A particle in a polyiamond of 42 triangles

·· ·· ·· ·· ·· ·· ·· ▼A ▲B ▼C ·· ··
·· ▲D ▼E ▲F ▼G ▲H ▼I ▲J ▼K ▲L ▼M ··
▲N ▼O ▲P ▼Q ▲R ▼S ▲T ▼U ▲V ▼W ▲X ▼Y
▼Z ▲a ▼b ▲c ▼d ▲e ▼f ▲g ▼h ▲i ▼j ··
·· ▼k ·· ▼l ▲m ▼n ▲o ▼p ·· ·· ·· ··

These equilateral triangles of side 1 are joined along their common edges. Bound the lowest eigenvalue λ₁ of the continuum −∇² with hard walls. Then enclose the next levels.

Bounds are rounded outwards (lower ones down, upper ones up), and the tabulated levels μ are rounded down. Gaps and ratios come from the printed bounds.

The area is 21√3/2, so Faber–Krahn gives λ₁ ≥ 0.9990. Along the three lattice directions, chord lengths ℓ are at most (6, 5, 4) in T, e and f; (5, 5, 4) in K; (6, 4, 4) in P, Q, R, S, W, b, c, d and g. Each chord costs at least π²/ℓ², |∇ψ|² is 2/3 of the three squared derivatives' sum, and no triangle, listed or not, has a smaller Σ1/ℓ² than the first, so λ₁ ≥ (2π²/3)(1/36 + 1/25 + 1/16) ≥ 0.8571.

Crouzeix–Raviart functions are linear on each triangle and match only at edge midpoints. Their lowest level μ obeys μu = 16u − 4s, where s sums u over the other edges of an edge's two triangles. By Collatz–Wielandt, the largest s/u for any positive u on the 52 inner edges bounds μ from below:

edge | u | s | s/u ≤
AB | 12 | 12 + 32 = 44 | 3.667
BC | 12 | 12 + 32 = 44 | 3.667
BK | 32 | 12 + 12 + 52 + 41 = 117 | 3.657
DE | 14 | 21 + 29 = 50 | 3.572
DO | 21 | 14 + 20 + 43 = 77 | 3.667
EF | 29 | 14 + 35 + 57 = 106 | 3.656
FG | 35 | 29 + 57 + 42 = 128 | 3.658
FQ | 57 | 29 + 35 + 64 + 82 = 210 | 3.685
GH | 42 | 35 + 44 + 74 = 153 | 3.643
HI | 44 | 42 + 74 + 46 = 162 | 3.682
HS | 74 | 42 + 44 + 92 + 95 = 273 | 3.690
IJ | 46 | 44 + 52 + 73 = 169 | 3.674
JK | 52 | 32 + 46 + 73 + 41 = 192 | 3.693
JU | 73 | 46 + 52 + 92 + 79 = 269 | 3.685
KL | 41 | 32 + 52 + 23 + 44 = 151 | 3.683
LM | 23 | 41 + 44 = 85 | 3.696
LW | 44 | 41 + 23 + 61 + 38 = 163 | 3.705
NO | 20 | 21 + 10 + 43 = 74 | 3.700
NZ | 10 | 20 + 17 = 37 | 3.700
OP | 43 | 21 + 20 + 64 + 54 = 159 | 3.698
PQ | 64 | 57 + 43 + 54 + 82 = 236 | 3.688
Pb | 54 | 43 + 64 + 38 + 55 = 200 | 3.704
QR | 82 | 57 + 64 + 92 + 89 = 302 | 3.683
RS | 92 | 74 + 82 + 89 + 95 = 340 | 3.696
Rd | 89 | 82 + 92 + 72 + 83 = 329 | 3.697
ST | 95 | 74 + 92 + 92 + 94 = 352 | 3.706
TU | 92 | 73 + 95 + 94 + 79 = 341 | 3.707
Tf | 94 | 95 + 92 + 85 + 76 = 348 | 3.703
UV | 79 | 73 + 92 + 61 + 65 = 291 | 3.684
VW | 61 | 44 + 79 + 65 + 38 = 226 | 3.705
Vh | 65 | 79 + 61 + 60 + 38 = 238 | 3.662
WX | 38 | 44 + 61 + 16 + 19 = 140 | 3.685
XY | 16 | 38 + 19 = 57 | 3.563
Xj | 19 | 38 + 16 + 16 = 70 | 3.685
Za | 17 | 10 + 38 + 15 = 63 | 3.706
ab | 38 | 54 + 17 + 15 + 55 = 141 | 3.711
ak | 15 | 17 + 38 = 55 | 3.667
bc | 55 | 54 + 38 + 72 + 40 = 204 | 3.710
cd | 72 | 89 + 55 + 40 + 83 = 267 | 3.709
cl | 40 | 55 + 72 + 20 = 147 | 3.675
de | 83 | 89 + 72 + 85 + 62 = 308 | 3.711
ef | 85 | 94 + 83 + 62 + 76 = 315 | 3.706
en | 62 | 83 + 85 + 31 + 31 = 230 | 3.710
fg | 76 | 94 + 85 + 60 + 43 = 282 | 3.711
gh | 60 | 65 + 76 + 43 + 38 = 222 | 3.700
gp | 43 | 76 + 60 + 20 = 156 | 3.628
hi | 38 | 65 + 60 + 16 = 141 | 3.711
ij | 16 | 19 + 38 = 57 | 3.563
lm | 20 | 40 + 31 = 71 | 3.550
mn | 31 | 62 + 20 + 31 = 113 | 3.646
no | 31 | 62 + 31 + 20 = 113 | 3.646
op | 20 | 43 + 31 = 74 | 3.700

So μ ≥ 16 − 4×308/83 = 96/83, from de. Liu's bound 1/λ₁ ≤ 1/μ + (0.1893h)² allows for what such functions miss on triangles of side h. With h = 1 it gives λ₁ ≥ 1.110. From above, take a continuous piecewise linear ψ with these values on the lattice with h = 1/2, where dots lie on the wall:

                             ·   ·   ·   ·   ·
                               ·   0   0   ·
         ·   ·   ·   ·   ·   ·   ·   2   ·   ·   ·
       ·   3   5   7   8   8   7   6   4   2   ·
     ·   4   8  11  13  14  14  12   9   5   ·   ·   ·
   ·   4   8  12  16  18  18  16  13   9   4   1   ·
 ·   2   6  10  14  18  19  18  15  10   6   3   ·
   ·   3   5   9  14  16  16  14   9   5   3   ·
     ·   1   ·   7  11  12  11   7   ·   ·   ·
       ·   ·   ·   4   6   6   4   ·
         ·       ·   ·   ·   ·   ·

With Σψ² = 6421 and Σψψ′ = 17621 over neighbouring pairs, λ₁ ≤ 32(19263 − 17621)/(19263 + 17621) ≤ 1.425. On finer meshes, the same two methods give:

h | edges | μ | lower | upper | gap/upper | time
1/2 | 230 | 1.300 | 1.285 | 1.414 | 9.1% | 30 ms
1/4 | 964 | 1.328 | 1.324 | 1.371 | 3.4% | 40 ms
1/8 | 3944 | 1.3398 | 1.338 | 1.356 | 1.3% | 0.1 s
1/16 | 15952 | 1.3442 | 1.3439 | 1.3506 | 0.50% | 2.4 s (also bounding λ₂ to λ₉)

The finest mesh also proves λ₂ ≥ ρ = 2.53. For a normalized trial state u of energy Λ < ρ and a field σ with div σ = −Λu, let η² = ∫|σ − ∇u|². Lehmann–Goerisch gives 1/λ₁ ≤ 1/Λ + ρη²/(Λ²(ρ − Λ)).

degree | triangles | η² | lower | upper Λ | gap/upper | time
2 | 168 | 0.012 | 1.330 | 1.356 | 1.9% | 30 ms
4 | 168 | 0.0030 | 1.3427 | 1.34911 | 0.48% | 50 ms
2 | 284, graded | 0.00166 | 1.3451 | 1.3487 | 0.27% | 30 ms
4 | 400, graded | 1.42×10⁻⁵ | 1.347221 | 1.347252 | 0.0023% | 0.1 s

With λ₆ ≥ 6.34 and five trial states of degree 4, the matrix form of the same bound gives:

level | Liu, h = 1/16 | lower | upper | upper over λ₁'s
2 | 2.534 | 2.54441 | 2.54457 | 1.89
3 | 3.765 | 3.77521 | 3.77540 | 2.80
4 | 4.498 | 4.51117 | 4.51149 | 3.35
5 | 5.828 | 5.8545 | 5.8576 | 4.35